# Selected configuration interaction with a rigorous bound on everything left out: 5 electrons in 5 orbitals of CH₃S···H···AlH₂ with H1 1.34 Å from S and 2.84 Å from Al

The reacting complex CH₃S···H···AlH₂, with H1 1.34 Å from S and 2.84 Å from Al, in a straight line. We keep 5 electrons in 5 localized ROHF/6-31G* orbitals of the doublet, and freeze the other 36. Filled in the mean field: 1 = σ(H1–S), 2 = p(S). Half filled: 3 = sp(Al). Empty: 4 = p(Al), 5 = σ*(H1–S). The exchange integrals (pq|pq) listed below are rounded up, to keep the repulsion positive.

H = Σ h_pq E_pq + ½ Σ (pq|rs) (E_pq E_rs − δ_qr E_ps), where E_pq = a†_p↑ a_q↑ + a†_p↓ a_q↓. It is defined by these rounded integrals, in units of 10 millihartree, with h_pq = h_qp and (pq|rs) = (qp|rs) = (rs|pq). Any others are zero.
h11 = −230, h22 = −174, h33 = −104, h44 = −77, h55 = −148, h13 = 7, h15 = 2, h24 = 1, h35 = −15
(11|11) = 63, (11|22) = 39, (11|33) = 22, (11|44) = 15, (11|55) = 54, (22|22) = 46, (22|33) = 16, (22|44) = 12, (22|55) = 37, (33|33) = 36, (33|44) = 29, (33|55) = 22, (44|44) = 31, (44|55) = 16, (55|55) = 52
(12|12) = 3, (13|13) = 1, (15|15) = 14, (24|24) = 1, (25|25) = 2, (34|34) = 4, (35|35) = 2, (45|45) = 1
(11|13) = −3, (11|15) = 5, (11|35) = 4, (22|13) = −3, (22|15) = −7, (22|24) = −1, (22|35) = 4, (33|13) = 2, (33|15) = 4, (33|35) = −3, (44|13) = 1, (44|15) = 2, (44|35) = −3, (55|13) = −2, (55|15) = 6, (55|35) = 4
(12|25) = −2, (13|15) = 2, (13|35) = −1, (15|35) = −1, (34|45) = −1

Proved bounds are rounded outwards, and the gaps between them come from the printed numbers. Means, estimates and other approximate numbers below are rounded one at a time, so a list of them can miss its exact total in the last digit, and one that shows as zero may just be small.

Let E be the lowest energy of 5 electrons with total spin 1/2. Diagonalizing H among a few configurations gives an upper bound, and second-order perturbation theory estimates what the others add. The aim is to turn that estimate into a lower bound, without using any matrix element between two of the others. Write n1 = E_11, T12 = E_12 + E_21 and so on.

## A cheap bound that depends only on the occupations

Let δn = n − (2, 2, 1, 0, 0), and let X_pq be δn_p for p = q and T_pq for p < q. Let W = ½ Σ (pq|rs) X_pq X_rs, summed over p ≤ q and r ≤ s. Then H − W is a one-electron operator, which is h plus the mean field's Hartree potential, less its Hartree energy and the self-interaction ½ Σ (pr|rq) E_pq:
H − W = −598.5 − 44.5 δn1 − 14 δn2 − 13.5 δn3 − 12.5 δn4 + 20.5 δn5 − 2 T13 − 2 T15 − 0.5 T24 − 3 T35
Completing the square on each T in W leaves a screened repulsion between the δn alone. Rounded, with its diagonal lowered until an exact Cholesky factorization shows that W − W′ is a sum of squares, it is
W′ = 20 δn1² + 16.5 δn2² + 14.5 δn3² + 12 δn4² + 17.5 δn5² + 31 δn1 δn2 + 28 δn1 δn3 + 18 δn1 δn4 + 37 δn1 δn5 + 23 δn2 δn3 + 17 δn2 δn4 + 31 δn2 δn5 + 25 δn3 δn4 + 27 δn3 δn5 + 20 δn4 δn5
Squaring a_p ± a_q and its adjoint shows that ±T_pq is at most n_p + n_q, at most 4 − n_p − n_q, and so at most 2. Bound each T in H − W by the first of these if the mean field puts fewer than two electrons in p and q, by the second if it puts more, and otherwise by 2. Then H ≥ M, where
M = −608.5 − 42.5 δn1 − 14 δn2 − 14.5 δn3 − 12.5 δn4 + 17.5 δn5 + W′

From here on, write the occupations in a row, and measure energies from that of the mean-field determinant 22100, which is −578. M is −30.5 there, so it is a poor bound by itself. But it is positive for most occupations, and only five of the 51 ways to occupy the orbitals with this spin have M ≤ 0:
22100: −30.5, 22010: −27, 21200: −23, 21110: −17.5, 21020: −9

## Completing the square on the coupling

Let P project on some chosen occupations, with all their spin couplings, and Q on the rest. Take an energy L below the M of all the rest, and let D = Q (M − L) Q and C = Q H P. Then
H − L = (D + C)† D⁻¹ (D + C) + Q (H − M) Q + [P (H − L) P − C† D⁻¹ C].
The first two terms are nonnegative, so E ≥ L whenever the small matrix in brackets is. That matrix is second-order perturbation theory, with M in its denominators in place of the true energies. In each round below, the matrix in brackets was checked to be positive in exact arithmetic, and the upper bound, which is the lowest eigenvalue of PHP rounded up, was checked too. We stop if the two bounds differ by less than 1 millihartree plus 12% of the upper bound's size. Start with P as the occupations just listed.

## Round 1

P has six states. The upper bound is 0.00, and the highest L that works is −2.47. The lowest eigenvector x of the matrix in brackets has its main weights of about 1.00 on 22100.
For the main occupations outside P, the table shows the length v of the part of Hx that has them, the mean energy H̄ of that part, and how much it lowers the energy of x in perturbation theory and in the bound. The table has up to ten of them, those for which its last column is largest.

| occupations | v | H̄ | M | v²/(H̄ − L) | v²/(M − L) |
| --- | --- | --- | --- | --- | --- |
| 22001 | 1.00 | 47.0 | 6.5 | 0.02 | 0.11 |
| 21011 | 0.02 | 45.5 | 6.5 | 0.00 | 0.00 |
| 20120 | 1.00 | 111.0 | 18.5 | 0.01 | 0.05 |
| 20102 | 2.00 | 106.0 | 44.5 | 0.04 | 0.09 |
| 12101 | 1.41 | 65.5 | 30 | 0.03 | 0.06 |
| 12002 | 1.00 | 115.0 | 66 | 0.01 | 0.01 |
| 11111 | 0.04 | 114.2 | 45 | 0.00 | 0.00 |
| 02201 | 2.00 | 134.0 | 66.5 | 0.03 | 0.06 |
| 02102 | 14.00 | 146.0 | 91.5 | 1.32 | 2.09 |
| 01112 | 0.05 | 179.4 | 108.5 | 0.00 | 0.00 |

Summed over everything outside P, with unrounded values, the energy of x is lowered by about 1.45 in perturbation theory and by 2.46 in the bound.
In the table, the difference is largest for 02102, so move that into P.

## Round 2

P has seven states. The upper bound is −1.33, and the highest L that works is −1.78. The lowest eigenvector x of the matrix in brackets has its main weights of about 1.00 on 21200.
So L is now limited by a state that is unlike the mean field. What lowers it most is its coupling to 21101, whose M is 5.78 above L.

| occupations | v | H̄ | M | v²/(H̄ − L) | v²/(M − L) |
| --- | --- | --- | --- | --- | --- |
| 21101 | 11.27 | 43.0 | 4 | 2.84 | 21.97 |
| 21002 | 1.97 | 98.0 | 41 | 0.04 | 0.09 |
| 20210 | 1.00 | 102.0 | 8 | 0.01 | 0.10 |
| 11201 | 14.35 | 112.1 | 36.5 | 1.81 | 5.38 |
| 11120 | 0.12 | 130.5 | 46.5 | 0.00 | 0.00 |
| 11102 | 1.41 | 110.5 | 62.5 | 0.02 | 0.03 |
| 11021 | 0.22 | 126.6 | 56.5 | 0.00 | 0.00 |
| 01202 | 13.99 | 176.0 | 97 | 1.10 | 1.98 |
| 01121 | 0.08 | 213.0 | 114 | 0.00 | 0.00 |
| 01022 | 0.41 | 194.0 | 123 | 0.00 | 0.00 |

Summed over everything outside P, with unrounded values, the energy of x is lowered by about 5.81 in perturbation theory and by 29.55 in the bound.
In the table, the difference is largest for 21101, so move that into P.

## Round 3

P has nine states. The upper bound is −1.33, and the highest L that works is −1.72. The lowest eigenvector x of the matrix in brackets has its main weights of about 0.99 on 22100.

| occupations | v | H̄ | M | v²/(H̄ − L) | v²/(M − L) |
| --- | --- | --- | --- | --- | --- |
| 22001 | 0.81 | 47.0 | 6.5 | 0.01 | 0.08 |
| 21011 | 0.03 | 45.5 | 6.5 | 0.00 | 0.00 |
| 20120 | 1.00 | 111.0 | 18.5 | 0.01 | 0.05 |
| 20102 | 1.71 | 106.0 | 44.5 | 0.03 | 0.06 |
| 12200 | 0.09 | 56.0 | 4 | 0.00 | 0.00 |
| 12101 | 1.54 | 65.5 | 30 | 0.04 | 0.07 |
| 12002 | 1.18 | 115.0 | 66 | 0.01 | 0.02 |
| 02201 | 2.56 | 134.0 | 66.5 | 0.05 | 0.10 |
| 02120 | 0.09 | 181.0 | 85.5 | 0.00 | 0.00 |
| 02021 | 0.09 | 154.0 | 94.5 | 0.00 | 0.00 |

Summed over everything outside P, with unrounded values, the energy of x is lowered by about 0.15 in perturbation theory and by 0.39 in the bound.
In the table, the difference is largest for 22001, 20120, 20102, 12101 and 02201, so move those into P.

## Round 4

P has 15 states. The upper bound is −1.46, and the highest L that works is −1.50. The lowest eigenvector x of the matrix in brackets has its main weights of about 0.99 on 22100.

Summed over everything outside P, with unrounded values, the energy of x is lowered by about 0.01 in perturbation theory and by 0.03 in the bound.
The two bounds are now close, so stop here.

## Result

So −579.50 ≤ E ≤ −579.46 is proved for this Hamiltonian. The window is 0.04 wide (about 0.40 millihartree), against the 1.46 by which the upper bound lies below the mean-field determinant. Diagonalizing in floating point gives E ≈ −579.48, which isn't part of the proof.

# The same method for 5 electrons in 5 orbitals of CH₃S···H···AlH₂ with H1 1.56 Å from S and 1.78 Å from Al

The reacting complex CH₃S···H···AlH₂, with H1 1.56 Å from S and 1.78 Å from Al, in a straight line. Its heavy atoms lie in the xy plane. We keep 5 electrons in 5 localized ROHF/6-31G* orbitals of the doublet, and freeze the other 36. Filled in the mean field: 1 = σ(S–H1–Al), 2 = pz(S). Half filled: 3 = p(S) − sp(Al). Empty: 4 = pz(Al), 5 = σ*(S–H1–Al). The exchange integrals (pq|pq) listed below are rounded up, to keep the repulsion positive.

H = Σ h_pq E_pq + ½ Σ (pq|rs) (E_pq E_rs − δ_qr E_ps), where E_pq = a†_p↑ a_q↑ + a†_p↓ a_q↓. It is defined by these rounded integrals, in units of 5 millihartree, with h_pq = h_qp and (pq|rs) = (qp|rs) = (rs|pq). Any others are zero.
h11 = −420, h22 = −348, h33 = −299, h44 = −183, h55 = −248, h13 = −33, h15 = 31, h24 = 7, h35 = −50
(11|11) = 105, (11|22) = 65, (11|33) = 72, (11|44) = 45, (11|55) = 92, (22|22) = 92, (22|33) = 60, (22|44) = 30, (22|55) = 55, (33|33) = 65, (33|44) = 46, (33|55) = 65, (44|44) = 62, (44|55) = 49, (55|55) = 89
(12|12) = 3, (13|13) = 17, (14|14) = 2, (15|15) = 22, (23|23) = 3, (24|24) = 1, (25|25) = 2, (34|34) = 4, (35|35) = 13, (45|45) = 4
(11|15) = −24, (11|24) = −1, (11|35) = 11, (22|13) = 17, (22|15) = 2, (22|24) = −5, (22|35) = 18, (33|13) = 1, (33|15) = −3, (33|24) = −1, (33|35) = 5, (44|13) = −10, (44|15) = −1, (44|24) = 2, (44|35) = −10, (55|13) = −4, (55|15) = −24, (55|35) = 6
(12|23) = 2, (12|25) = 2, (12|34) = −1, (13|15) = 6, (13|24) = −2, (13|35) = 11, (14|34) = −2, (14|45) = 2, (15|24) = −1, (15|35) = −2, (23|25) = 2, (24|35) = −2, (34|45) = −3

Let E be the lowest energy of 5 electrons with total spin 1/2.

## A cheap bound that depends only on the occupations

Let δn = n − (2, 2, 1, 0, 0), and let X_pq be δn_p for p = q and T_pq for p < q. Let W = ½ Σ (pq|rs) X_pq X_rs, summed over p ≤ q and r ≤ s. Then H − W is a one-electron operator, which is h plus the mean field's Hartree potential, less its Hartree energy and the self-interaction ½ Σ (pr|rq) E_pq:
H − W = −1185.5 − 82.5 δn1 − 24.5 δn2 − 21 δn3 − 23.5 δn4 + 46 δn5 + 2.5 T13 + 0.5 T15 − 4.5 T24 + 5 T35
Completing the square on each T in W leaves a screened repulsion between the δn alone. Rounded, with its diagonal lowered until an exact Cholesky factorization shows that W − W′ is a sum of squares, it is
W′ = 35 δn1² + 29 δn2² + 30 δn3² + 26 δn4² + 29.5 δn5² + 53 δn1 δn2 + 65 δn1 δn3 + 51 δn1 δn4 + 63 δn1 δn5 + 53 δn2 δn3 + 45 δn2 δn4 + 50 δn2 δn5 + 49 δn3 δn4 + 60 δn3 δn5 + 51 δn4 δn5
Squaring a_p ± a_q and its adjoint shows that ±T_pq is at most n_p + n_q, at most 4 − n_p − n_q, and so at most 2. Bound each T in H − W by the first of these if the mean field puts fewer than two electrons in p and q, by the second if it puts more, and otherwise by 2. Then H ≥ M, where
M = −1203 − 80 δn1 − 24.5 δn2 − 23.5 δn3 − 23.5 δn4 + 41 δn5 + W′

From here on, write the occupations in a row, and measure energies from that of the mean-field determinant 22100, which is −1140. M is −63 there, so it is a poor bound by itself. But it is positive for most occupations, and only eight of the 51 ways to occupy the orbitals with this spin have M ≤ 0:
22100: −63, 22010: −56, 21200: −56, 21110: −52, 21020: −34, 20210: −36, 20120: −21, 12200: −6.5

## Completing the square on the coupling

In each round below, the matrix in brackets was checked to be positive in exact arithmetic, and the upper bound, which is the lowest eigenvalue of PHP rounded up, was checked too. Start with P as the occupations just listed.

## Round 1

P has nine states. The upper bound is −0.04, and the highest L that works is −16.09. The lowest eigenvector x of the matrix in brackets has its main weights of about 0.34 on 22100 and 0.66 on 21110.

| occupations | v | H̄ | M | v²/(H̄ − L) | v²/(M − L) |
| --- | --- | --- | --- | --- | --- |
| 22001 | 2.06 | 77.0 | 1 | 0.05 | 0.25 |
| 21011 | 20.70 | 134.6 | 17 | 2.84 | 12.95 |
| 12101 | 7.81 | 144.2 | 59.5 | 0.38 | 0.81 |
| 11210 | 23.58 | 127.5 | 2.5 | 3.87 | 29.91 |
| 11111 | 11.47 | 209.4 | 73.5 | 0.58 | 1.47 |
| 10220 | 2.44 | 274.0 | 31.5 | 0.02 | 0.13 |
| 02201 | 3.70 | 214.0 | 118 | 0.06 | 0.10 |
| 02102 | 12.76 | 280.0 | 185 | 0.55 | 0.81 |
| 01211 | 4.86 | 281.4 | 130 | 0.08 | 0.16 |
| 01112 | 17.90 | 355.4 | 202 | 0.86 | 1.47 |

Summed over everything outside P, with unrounded values, the energy of x is lowered by about 9.36 in perturbation theory and by 48.24 in the bound.
In the table, the difference is largest for 21011 and 11210, so move those into P.

## Round 2

P has 13 states. The upper bound is −0.26, and the highest L that works is −8.21. The lowest eigenvector x of the matrix in brackets has its main weights of about 0.94 on 22010, 0.04 on 21200 and 0.02 on 21020.
So L is now limited by a state that is unlike the mean field. What lowers it most is its coupling to 12110, whose M is 11.71 above L.

| occupations | v | H̄ | M | v²/(H̄ − L) | v²/(M − L) |
| --- | --- | --- | --- | --- | --- |
| 21101 | 2.94 | 116.2 | 11 | 0.07 | 0.45 |
| 20111 | 3.57 | 221.0 | 36 | 0.06 | 0.29 |
| 12110 | 14.26 | 113.8 | 3.5 | 1.67 | 17.37 |
| 12011 | 9.69 | 182.5 | 71.5 | 0.49 | 1.18 |
| 11201 | 2.67 | 182.4 | 64.5 | 0.04 | 0.10 |
| 11120 | 10.04 | 215.0 | 23.5 | 0.45 | 3.18 |
| 02210 | 16.38 | 201.0 | 63 | 1.28 | 3.77 |
| 02111 | 8.22 | 259.0 | 133 | 0.25 | 0.48 |
| 02012 | 21.30 | 315.0 | 202 | 1.40 | 2.16 |
| 01202 | 4.60 | 311.0 | 188 | 0.07 | 0.11 |

Summed over everything outside P, with unrounded values, the energy of x is lowered by about 5.85 in perturbation theory and by 29.25 in the bound.
In the table, the difference is largest for 12110, so move that into P.

## Round 3

P has 15 states. The upper bound is −0.26, and the highest L that works is −6.23. The lowest eigenvector x of the matrix in brackets has its main weights of about 0.99 on 22100.

| occupations | v | H̄ | M | v²/(H̄ − L) | v²/(M − L) |
| --- | --- | --- | --- | --- | --- |
| 20201 | 2.10 | 157.0 | 33 | 0.03 | 0.11 |
| 20102 | 1.92 | 267.0 | 102 | 0.01 | 0.03 |
| 12101 | 13.46 | 142.8 | 59.5 | 1.22 | 2.76 |
| 12020 | 2.10 | 145.0 | 27.5 | 0.03 | 0.13 |
| 12002 | 2.36 | 214.0 | 124.5 | 0.03 | 0.04 |
| 11111 | 2.50 | 212.8 | 73.5 | 0.03 | 0.08 |
| 10220 | 1.07 | 274.0 | 31.5 | 0.00 | 0.03 |
| 02201 | 5.53 | 214.0 | 118 | 0.14 | 0.25 |
| 02120 | 2.01 | 256.0 | 90 | 0.02 | 0.04 |
| 02102 | 21.99 | 280.0 | 185 | 1.69 | 2.53 |

Summed over everything outside P, with unrounded values, the energy of x is lowered by about 3.20 in perturbation theory and by 6.05 in the bound.
In the table, the difference is largest for 12101 and 02102, so move those into P.

## Round 4

P has 18 states. The upper bound is −3.38, and the highest L that works is −4.89. The lowest eigenvector x of the matrix in brackets has its main weights of about 0.98 on 21200.
So L is now limited by a state that is unlike the mean field. What lowers it most is its coupling to 21101, whose M is 15.89 above L.

| occupations | v | H̄ | M | v²/(H̄ − L) | v²/(M − L) |
| --- | --- | --- | --- | --- | --- |
| 21101 | 16.68 | 116.3 | 11 | 2.30 | 17.51 |
| 21002 | 12.37 | 209.0 | 77 | 0.72 | 1.87 |
| 20111 | 7.15 | 221.0 | 36 | 0.23 | 1.25 |
| 11201 | 12.93 | 182.5 | 64.5 | 0.89 | 2.41 |
| 11120 | 8.77 | 215.0 | 23.5 | 0.35 | 2.71 |
| 11102 | 2.80 | 264.0 | 132.5 | 0.03 | 0.06 |
| 10211 | 2.81 | 292.6 | 87.5 | 0.03 | 0.09 |
| 01202 | 21.76 | 311.0 | 188 | 1.50 | 2.45 |
| 01022 | 2.68 | 436.0 | 230 | 0.02 | 0.03 |
| 00212 | 1.80 | 433.0 | 214 | 0.01 | 0.01 |

Summed over everything outside P, with unrounded values, the energy of x is lowered by about 6.07 in perturbation theory and by 28.41 in the bound.
In the table, the difference is largest for 21101, so move that into P.

## Round 5

P has 20 states. The upper bound is −3.38, and the highest L that works is −4.31. The lowest eigenvector x of the matrix in brackets has its main weights of about 0.98 on 22100.

Summed over everything outside P, with unrounded values, the energy of x is lowered by about 0.36 in perturbation theory and by 1.19 in the bound.
More rounds would narrow the window further, at the cost of a larger matrix. But we allow only four rounds, or five if the fourth is limited by a state that is unlike the mean field.

## Result

So −1144.31 ≤ E ≤ −1143.38 is proved for this Hamiltonian. The window is 0.93 wide (about 4.7 millihartree), against the 3.38 by which the upper bound lies below the mean-field determinant. Diagonalizing in floating point gives E ≈ −1143.69, which isn't part of the proof.

# The same method for 5 electrons in 5 orbitals of CH₃S···H···AlH₂ with H1 2.03 Å from S and 1.60 Å from Al

The reacting complex CH₃S···H···AlH₂, with H1 2.03 Å from S and 1.60 Å from Al, in a straight line. Its heavy atoms lie in the xy plane. We keep 5 electrons in 5 localized ROHF/6-31G* orbitals of the doublet, and freeze the other 36. Filled in the mean field: 1 = σ(H1–Al), 2 = pz(S). Half filled: 3 = p(S). Empty: 4 = pz(Al), 5 = σ*(H1–Al). The exchange integrals (pq|pq) listed below are rounded up, to keep the repulsion positive.

H = Σ h_pq E_pq + ½ Σ (pq|rs) (E_pq E_rs − δ_qr E_ps), where E_pq = a†_p↑ a_q↑ + a†_p↓ a_q↓. It is defined by these rounded integrals, in units of 5 millihartree, with h_pq = h_qp and (pq|rs) = (qp|rs) = (rs|pq). Any others are zero.
h11 = −353, h22 = −333, h33 = −330, h44 = −178, h55 = −199, h13 = −21, h15 = −42, h24 = 4, h35 = 17
(11|11) = 106, (11|22) = 46, (11|33) = 55, (11|44) = 53, (11|55) = 90, (22|22) = 93, (22|33) = 80, (22|44) = 27, (22|55) = 39, (33|33) = 86, (33|44) = 31, (33|55) = 46, (44|44) = 62, (44|55) = 55, (55|55) = 84
(12|12) = 1, (13|13) = 8, (14|14) = 4, (15|15) = 22, (23|23) = 5, (24|24) = 1, (25|25) = 1, (34|34) = 1, (35|35) = 4, (45|45) = 5
(11|13) = −11, (11|15) = 23, (11|24) = 1, (11|35) = −1, (22|13) = 11, (22|15) = 5, (22|24) = −3, (22|35) = −9, (33|13) = 11, (33|15) = 7, (33|24) = −2, (33|35) = −9, (44|13) = −7, (44|15) = −4, (44|24) = 1, (44|35) = 5, (55|13) = −10, (55|15) = 19, (55|24) = 1, (55|35) = 1
(12|23) = 1, (13|15) = −1, (13|24) = −1, (13|35) = −3, (14|34) = −1, (14|45) = −3, (15|35) = −4, (23|25) = −1, (24|35) = 1, (34|45) = 2

Let E be the lowest energy of 5 electrons with total spin 1/2.

## A cheap bound that depends only on the occupations

Let δn = n − (2, 2, 1, 0, 0), and let X_pq be δn_p for p = q and T_pq for p < q. Let W = ½ Σ (pq|rs) X_pq X_rs, summed over p ≤ q and r ≤ s. Then H − W is a one-electron operator, which is h plus the mean field's Hartree potential, less its Hartree energy and the self-interaction ½ Σ (pr|rq) E_pq:
H − W = −1101 − 64.5 δn1 − 25.5 δn2 − 26 δn3 − 23.5 δn4 + 47 δn5 − 8 T13 + 3 T15 − T24 − 8 T35
Completing the square on each T in W leaves a screened repulsion between the δn alone. Rounded, with its diagonal lowered until an exact Cholesky factorization shows that W − W′ is a sum of squares, it is
W′ = 33.5 δn1² + 33.5 δn2² + 30 δn3² + 26 δn4² + 27.5 δn5² + 53 δn1 δn2 + 61 δn1 δn3 + 49 δn1 δn4 + 59 δn1 δn5 + 57 δn2 δn3 + 40 δn2 δn4 + 49 δn2 δn5 + 45 δn3 δn4 + 54 δn3 δn5 + 49 δn4 δn5
Squaring a_p ± a_q and its adjoint shows that ±T_pq is at most n_p + n_q, at most 4 − n_p − n_q, and so at most 2. Bound each T in H − W by the first of these if the mean field puts fewer than two electrons in p and q, by the second if it puts more, and otherwise by 2. Then H ≥ M, where
M = −1125 − 56.5 δn1 − 25.5 δn2 − 26 δn3 − 23.5 δn4 + 39 δn5 + W′

From here on, write the occupations in a row, and measure energies from that of the mean-field determinant 22100, which is −1064. M is −61 there, so it is a poor bound by itself. But it is positive for most occupations, and only nine of the 51 ways to occupy the orbitals with this spin have M ≤ 0:
22100: −61, 22010: −47.5, 21200: −55, 21110: −39.5, 21020: −2, 20210: −18.5, 12200: −28, 12110: −17.5, 11210: −14.5

## Completing the square on the coupling

In each round below, the matrix in brackets was checked to be positive in exact arithmetic, and the upper bound, which is the lowest eigenvalue of PHP rounded up, was checked too. Start with P as the occupations just listed.

## Round 1

P has twelve states. The upper bound is −0.05, and the highest L that works is −4.50. The lowest eigenvector x of the matrix in brackets has its main weights of about 1.00 on 22100.

| occupations | v | H̄ | M | v²/(H̄ − L) | v²/(M − L) |
| --- | --- | --- | --- | --- | --- |
| 22001 | 1.05 | 109.0 | 7.5 | 0.01 | 0.09 |
| 21011 | 1.21 | 223.8 | 41 | 0.01 | 0.03 |
| 20201 | 1.00 | 141.0 | 36.5 | 0.01 | 0.02 |
| 20120 | 0.88 | 207.0 | 21 | 0.00 | 0.03 |
| 12101 | 3.85 | 106.9 | 36.5 | 0.13 | 0.36 |
| 12020 | 0.99 | 143.0 | 15 | 0.01 | 0.05 |
| 12002 | 3.95 | 227.0 | 108 | 0.07 | 0.14 |
| 02201 | 1.17 | 193.0 | 70.5 | 0.01 | 0.02 |
| 02120 | 3.99 | 189.0 | 47 | 0.08 | 0.31 |
| 02102 | 21.95 | 244.0 | 138 | 1.94 | 3.38 |

Summed over everything outside P, with unrounded values, the energy of x is lowered by about 2.27 in perturbation theory and by 4.45 in the bound.
In the table, the difference is largest for 02102, so move that into P.

## Round 2

P has 13 states. The upper bound is −2.01, and the highest L that works is −3.21. The lowest eigenvector x of the matrix in brackets has its main weights of about 0.99 on 22100.

| occupations | v | H̄ | M | v²/(H̄ − L) | v²/(M − L) |
| --- | --- | --- | --- | --- | --- |
| 22001 | 1.15 | 109.0 | 7.5 | 0.01 | 0.12 |
| 21011 | 1.20 | 223.8 | 41 | 0.01 | 0.03 |
| 20201 | 1.00 | 141.0 | 36.5 | 0.01 | 0.03 |
| 20120 | 0.87 | 207.0 | 21 | 0.00 | 0.03 |
| 20102 | 0.90 | 326.0 | 116 | 0.00 | 0.01 |
| 12101 | 4.12 | 106.7 | 36.5 | 0.15 | 0.43 |
| 12020 | 0.98 | 143.0 | 15 | 0.01 | 0.05 |
| 12002 | 5.40 | 227.0 | 108 | 0.13 | 0.26 |
| 02201 | 0.46 | 193.0 | 70.5 | 0.00 | 0.00 |
| 02120 | 3.51 | 189.0 | 47 | 0.06 | 0.25 |

Summed over everything outside P, with unrounded values, the energy of x is lowered by about 0.39 in perturbation theory and by 1.21 in the bound.
In the table, the difference is largest for 22001, 12101, 12002 and 02120, so move those into P.

## Round 3

P has 18 states. The upper bound is −2.38, and the highest L that works is −2.57. The lowest eigenvector x of the matrix in brackets has its main weights of about 0.99 on 22100.

Summed over everything outside P, with unrounded values, the energy of x is lowered by about 0.04 in perturbation theory and by 0.19 in the bound.
The two bounds are now close, so stop here.

## Result

So −1066.57 ≤ E ≤ −1066.38 is proved for this Hamiltonian. The window is 0.19 wide (about 0.95 millihartree), against the 2.38 by which the upper bound lies below the mean-field determinant. Diagonalizing in floating point gives E ≈ −1066.42, which isn't part of the proof.